Exactly solvable pieces for the mixed-spin (3/2, 5/2) Heisenberg model on the two-sublattice diamond lattice

Spins 3/2 (A sites) and 5/2 (B sites) sit on the infinite diamond lattice. Its 3D cell has two sites (A, B), and B(1,0,0) is B shifted by (1,0,0) cells. Each cell's four bonds are equivalent, with J = 1: A–B, A–B(1,0,0), A–B(0,1,0), A–B(0,0,−1).
H = Σ J Sᵢ·Sⱼ counts each bond once, with ħ = 1. Bound the ground-state energy per site, e.

Decimal bounds are rounded outwards (lower ones down, upper ones up). Gaps and percentages come from the printed numbers.

Let c be the mean of ⟨S·S⟩ over the bonds. There are 2 bonds per site, so e = 2c. An operator inequality on a small piece, averaged over its symmetry copies, constrains c in any state. Minimizing e under such constraints gives a lower bound. A piece's sites are numbered as listed, and a sum of spins shares its letter with its quantum number.

Single bonds allow −21/4 ≤ c ≤ 15/4 for spins 3/2 and 5/2, so e ≥ −21/2, with the optimum c = −21/4.

Stars.
(a) On the four-arm star {A, B, B(1,0,0), B(0,1,0), B(0,0,−1)}, K = S₂+S₃+S₄+S₅ and T = S₁+K give S₁·K = (1/2)T(T+1) − (1/2)K(K+1) − 15/8, with minimum −33/2 at (K, T) = (10, 17/2) (next −15 at (9, 15/2), then −27/2 at (8, 13/2)). Its four bonds give 4c ≥ −33/2, which the last optimum's −21 violates.
By (a), e = (1/2)(4c) ≥ −33/4, now at c = −33/8.

Trial states give upper bounds.
Put B down and A up in every cell. Then 4 of 4 bonds are antiparallel, so c = −15/4 and e ≤ −15/2 = −7.5.
On each antiparallel bond, with i up and j down, now apply exp(−2iθ SˣᵢSʸⱼ), and write s = sin θ, u = cos θ. These gates commute, and a partner of spin S shortens a site's mean spin by u^(2S). Summing 2S over a site's partners gives m = 20 (A) and 12 (B). With g = uᵐ⁻¹, a gated bond's ⟨S·S⟩ is multiplied by gᵢgⱼ + s(gᵢ + gⱼ):
  c = −(15/4)u³⁰ − (15/4)su¹¹ − (15/4)su¹⁹
At s = 0.06, c ≈ −3.9905 and e ≤ −7.9810.

Each row keeps the pieces above it, except in the last column. Gaps run from the exact fractions above to the −7.9810 of the gated state, relative to its magnitude.
pieces added | inequalities kept for these pieces (the strongest for each left side) | e ≥ | gap | e ≥ from these and single bonds
single bonds | 2 | −10.5000 | 32% | −10.5000
stars | 1 | −8.2500 | 3.4% | −8.2500

So −8.2500 ≤ e ≤ −7.9810.